Charge transfer with three strictly correlated electrons on 5 sites of a square lattice

A finite lattice model has three electrons, at most two per site. The sites are A (1,0), B (0,1), C (1,1), D (0,2), E (1,2):

    A
  B C
  D E

The Coulomb pair energy 100/r is rounded to w = 100, 71, 50, 45 at squared distances r² = 1, 2, 4, 5. A pair on one site has w = 150. For 0 ≤ x ≤ 1 the mean occupations are ρ = A 0.4, B 1.6 − x, C 0.5, D 0.5, E x. A plan is a mixture of configurations (lists of occupied sites) with these means, and V(x) is the least mean repulsion of any plan.

The pair energies are
    A   B   C   D   E
A 150  71 100  45  50
B     150 100 100  71
C         150  71 100
D             150 100
E                 150

Lower bounds. For a potential u on the sites, let c be the least of repulsion minus summed u over the 30 configurations. Averaging over a plan gives V(x) ≥ c + Σ u_i ρ_i(x), a line of slope u_E − u_B. Each u below is optimal at the stated x, and a configuration that attains c is in brackets.
1. At x = 0, u = (0, 137, 58, 58, 0) has c = 292 − 274 = 18 (ABB) and Σuρ = 277.2 − 137x, so V ≥ 295.2 − 137x.
2. At x = 1, u = (0, 79, 79, 79, 79) has c = 192 − 158 = 34 (ABE) and Σuρ = 205.4, so V ≥ 239.4.
3. Lines 1 and 2 cross at x ≈ 0.41, where u = (0, 100, 55, 24, 0) has c = 292 − 200 = 92 (ABB) and Σuρ = 199.5 − 100x, so V ≥ 291.5 − 100x.
4. Lines 2 and 3 cross at x ≈ 0.52, where u = (0, 100, 79, 79, 79) has c = 192 − 179 = 13 (ABE) and Σuρ = 239 − 21x, so V ≥ 252 − 21x.

Upper bounds. At both ends, and wherever the highest line changes, a plan attains it:
x = 0: 0.4 ABB + 0.4 BCD + 0.1 BBC + 0.1 BBD costs 0.4·292 + 0.4·271 + 0.1·350 + 0.1·350 = 295.2.
Lines 1 and 3, x = 3.7/37 = 0.1: 0.5 BCD + 0.4 ABB + 0.1 BBE costs 0.5·271 + 0.4·292 + 0.1·292 = 281.5.
Lines 3 and 4, x = 39.5/79 = 0.5: 0.5 BCD + 0.4 ABE + 0.1 BBE costs 0.5·271 + 0.4·192 + 0.1·292 = 241.5.
Lines 4 and 2, x = 12.6/21 = 0.6: 0.4 ABE + 0.4 BCD + 0.1 BCE + 0.1 BDE costs 0.4·192 + 0.4·271 + 0.1·271 + 0.1·271 = 239.4.
x = 1: 0.4 ABE + 0.4 CDE + 0.1 BCE + 0.1 BDE costs 0.4·192 + 0.4·271 + 0.1·271 + 0.1·271 = 239.4.
Mixing neighbouring plans attains it in between, so V is exact throughout. Its greatest sag below its end-to-end chord is 25.8, and relative to that the largest gap was 44% with 2 lines and 6.4% with 3.

At a kink two potentials are optimal, so their difference stops a combination of counts n from fluctuating:
x | slope | in every optimal plan
0.1 | −137 → −100 | 37n(B) + 34n(D) + 3n(C) = 74, and also n(BC) = 2
0.5 | −100 → −21 | 79n(E) + 55n(D) + 24n(C) = 79, and also n(CE) = 1
0.6 | −21 → 0 | n(B) = 1
For any bias b between −100 and −21, V(x) − bx is least at x = 0.5.